Onsager's bound for 50 line charges in an anisotropic harmonic trap

50 classical line charges (or point vortices) move in a plane: 30 of kind A (charge q = 1) and 20 of kind B (charge q = 3). A pair at distance r has the energy −qq′ ln r, and the trap gives each particle q(x² + 9y²)/2. Enclose the lowest energy E₀.

Bounds are rounded outwards (lower ones down, upper ones up). Gaps come from the printed bounds.

Onsager's idea is to smear each charge over a disc of radius a. By Newton's theorem that can only lower the repulsions, and it adds the self-energy q²(1/8 − ½ ln a). The result is a charged fluid, whose energy is convex in its density, so it can't lie below the fluid's equilibrium.

The fluid. A uniform ellipse with charge Q = 90 and semi-axes X, Y has the inner field 2Q(x/X, y/Y)/(X + Y). To cancel the trap it needs X(X + Y) = 180 and Y(X + Y) = 20. So (X + Y)² = 200, X = 12.7279 and Y = 1.4142. Its energy is Q²[3/8 − ½ ln((X + Y)/2)] = 8100[3/8 − ¼ ln(50)] = −4884.35.

Smearing also raises a particle's trap energy by (5/4)qa². The two costs are least at a² = (1/5)q, when the disc has the fluid's density, and then total q²(3/8 − ½ ln a). The table uses the unrounded a.
kind | a | cost each | cost in all
A | 0.4472 | 0.77736 | 23.32
B | 0.7746 | 4.52436 | 90.49
Subtracting 113.81 gives E₀ ≥ −4998.16.

The best of 300 numerical descents gives −4998.16 ≤ E₀ ≤ −4997.14. Smearing adds 10.50 to each of its second moments Σqx², which the table compares with the fluid's.
axis | fluid's edge | farthest particle | fluid's moment | crystal's | smeared crystal's
x | 12.73 | 12.19 | 3645 | 3631 | 3642
y | 1.41 | 1.09 | 45.00 | 34.86 | 45.36

Overlapping discs account for 7.7% of the gap (uncertified, from unrounded values): 17 AA pairs within 0.89, the closest at 0.72 (1.4%); 44 AB pairs within 1.22, the closest at 1.05 (3.7%) and 19 BB pairs within 1.55, the closest at 1.36 (2.6%). The rest is the smeared crystal's energy above the fluid's. Relative to Σq² = 210, the gap is 0.49%. Other shapes, each at its best size, do no better:
smearing | lower bound | gap
hollow rings | −5008.3 | 5.3%
Gaussian clouds | −5002.21 | 2.4%
discs of one radius, 0.683 | −5003.11 | 2.8%